Diamagnetism and the Landau bound combined

(a) A particle in the plane has H = Π² + V, where Π = p − A and ħ = 2m = 1. The field curl A is B = 8r², and V = r⁴ − r²/2. Enclose its lowest energy E₀ over all angular momenta.
(b) As in (a), with V = r⁴ − 3r².
(c) As in (a), with V = r⁴ − 4r².

Bounds are rounded outwards (lower ones down, upper ones up). Gaps and percentages come from the rounded numbers as printed.

(a) As [Π₁, Π₂] = iB, Π² − B is a square. By the diamagnetic inequality also Π² ≥ div W − W² for any radial field W, with div W = W′ + W/r. Mixing them in shares θ and 1 − θ gives H ≥ U = V + θB + (1 − θ)(div W − W²).

θ = 1 has U = r⁴ + 15r²/2, and so E₀ ≥ 0.

θ = 0 with W = r²/3 + r has
  U = r⁴ − r²/2 + (−r⁴/9 − 2r³/3 − r² + r + 2) = 8r⁴/9 − 2r³/3 − 3r²/2 + r + 2
  U − 5/3 = 8r⁴/9 − 2r³/3 − 3r²/2 + r + 1/3 = r(r − 9/8)²(8r/9 + 4/3) + (3/8)(r − 11/12)² + 7/384 ≥ 0
so E₀ ≥ 5/3 > 1.666.

θ = 1/2 with W = 3r has
  U = r⁴ − r²/2 + (1/2)·8r² + (1/2)(6 − 9r²) = r⁴ − r² + 3
  U − 11/4 = r⁴ − r² + 1/4 = (r² − 1/2)² ≥ 0
so E₀ ≥ 11/4 = 2.75.

Upper bound. Take A azimuthal, of size 2r³. Radial states see the potential 4r⁶ + r⁴ − r²/2. Take ψ = (1 + 3r²/2)φ with φ = e^(−9r²/4), so that ψ′/φ = −27r³/4 − 3r/2. Averaging over the normalized φ², ⟨rⁿ⁺²⟩/⟨rⁿ⟩ = (n + 2)/9, so ⟨r²⟩ = 2/9, ⟨r⁴⟩ = 8/81, ⟨r⁶⟩ = 16/243, ⟨r⁸⟩ = 128/2187 and ⟨r¹⁰⟩ = 1280/19683. Then
  norm = ⟨9r⁴/4 + 3r² + 1⟩ = 2/9 + 2/3 + 1 = 17/9
  kinetic = ⟨729r⁶/16 + 81r⁴/4 + 9r²/4⟩ = 3 + 2 + 1/2 = 11/2
  potential = ⟨9r¹⁰ + 57r⁸/4 + 47r⁶/8 − r⁴/2 − r²/2⟩ = 1280/2187 + 608/729 + 94/243 − 4/81 − 1/9 = 3599/2187
and E₀ ≤ (11/2 + 3599/2187)/(17/9) = 31255/8262 < 3.783.

So 2.750 ≤ E₀ ≤ 3.783, a gap of 28% of ⟨Π²⟩ (3.69). Numerically (uncertified) E₀ ≈ 3.7501. On the same scale the lower bounds 0.000, 1.666 and 2.750 miss it by 102%, 56% and 27%, and the upper by 0.89%.

(b) θ = 1 has U = r⁴ + 5r², and so E₀ ≥ 0.

θ = 0 with W = 2r²/3 − r/3 has
  U = r⁴ − 3r² + (−4r⁴/9 + 4r³/9 − r²/9 + 2r − 2/3) = 5r⁴/9 + 4r³/9 − 28r²/9 + 2r − 2/3
  U + 7/8 = 5r⁴/9 + 4r³/9 − 28r²/9 + 2r + 5/24 = r(r − 7/6)²(5r/9 + 47/27) + (7/36)(r − 1)² + 19r/972 + 1/72 ≥ 0
so E₀ ≥ −7/8 > −0.88.

θ = 2/3 with W = 3r has
  U = r⁴ − 3r² + (2/3)·8r² + (1/3)(6 − 9r²) = r⁴ − 2r²/3 + 2
  U − 17/9 = r⁴ − 2r²/3 + 1/9 = (r² − 1/3)² ≥ 0
so E₀ ≥ 17/9 > 1.88.

Upper bound. Take A azimuthal, of size 2r³. Radial states see the potential 4r⁶ + r⁴ − 3r². Take ψ = (1 + 3r²/2)φ with φ = e^(−2r²), so that ψ′/φ = −6r³ − r. Averaging over the normalized φ², ⟨rⁿ⁺²⟩/⟨rⁿ⟩ = (n + 2)/8, so ⟨r²⟩ = 1/4, ⟨r⁴⟩ = 1/8, ⟨r⁶⟩ = 3/32, ⟨r⁸⟩ = 3/32 and ⟨r¹⁰⟩ = 15/128. Then
  norm = ⟨9r⁴/4 + 3r² + 1⟩ = 9/32 + 3/4 + 1 = 65/32
  kinetic = ⟨36r⁶ + 12r⁴ + r²⟩ = 27/8 + 3/2 + 1/4 = 41/8
  potential = ⟨9r¹⁰ + 57r⁸/4 + r⁶/4 − 8r⁴ − 3r²⟩ = 135/128 + 171/128 + 3/128 − 1 − 3/4 = 85/128
and E₀ ≤ (41/8 + 85/128)/(65/32) = 57/20 = 2.85.

So 1.88 ≤ E₀ ≤ 2.85, a gap of 26% of ⟨Π²⟩ (3.72). Numerically (uncertified) E₀ ≈ 2.780. On the same scale the lower bounds 0.00, −0.88 and 1.88 miss it by 75%, 98% and 24%, and the upper by 1.9%.

(c) θ = 1 has U = r⁴ + 4r², and so E₀ ≥ 0.

θ = 0 with W = r² − r has
  U = r⁴ − 4r² + (−r⁴ + 2r³ − r² + 3r − 2) = 2r³ − 5r² + 3r − 2
  U + 11/5 = 2r³ − 5r² + 3r + 1/5 = 2r(r − 13/10)² + (1/5)(r − 1)² + r/50 ≥ 0
so E₀ ≥ −11/5 = −2.2.

θ = 2/3 with W = 5r/2 has
  U = r⁴ − 4r² + (2/3)·8r² + (1/3)(5 − 25r²/4) = r⁴ − 3r²/4 + 5/3
  U − 3/2 = r⁴ − 3r²/4 + 1/6 = (r² − 3/8)² + 5/192 ≥ 0
so E₀ ≥ 3/2 = 1.5.

Upper bound. Take A azimuthal, of size 2r³. Radial states see the potential 4r⁶ + r⁴ − 4r². Take ψ = (1 + 3r²/2)φ with φ = e^(−2r²), so that ψ′/φ = −6r³ − r. Averaging over the normalized φ², ⟨rⁿ⁺²⟩/⟨rⁿ⟩ = (n + 2)/8, so ⟨r²⟩ = 1/4, ⟨r⁴⟩ = 1/8, ⟨r⁶⟩ = 3/32, ⟨r⁸⟩ = 3/32 and ⟨r¹⁰⟩ = 15/128. Then
  norm = ⟨9r⁴/4 + 3r² + 1⟩ = 9/32 + 3/4 + 1 = 65/32
  kinetic = ⟨36r⁶ + 12r⁴ + r²⟩ = 27/8 + 3/2 + 1/4 = 41/8
  potential = ⟨9r¹⁰ + 57r⁸/4 − 2r⁶ − 11r⁴ − 4r²⟩ = 135/128 + 171/128 − 3/16 − 11/8 − 1 = −11/64
and E₀ ≤ (41/8 − 11/64)/(65/32) = 317/130 < 2.44.

So 1.50 ≤ E₀ ≤ 2.44, a gap of 25% of ⟨Π²⟩ (3.76). Numerically (uncertified) E₀ ≈ 2.361. On the same scale the lower bounds 0.00, −2.20 and 1.50 miss it by 63%, 121% and 23%, and the upper by 2.1%.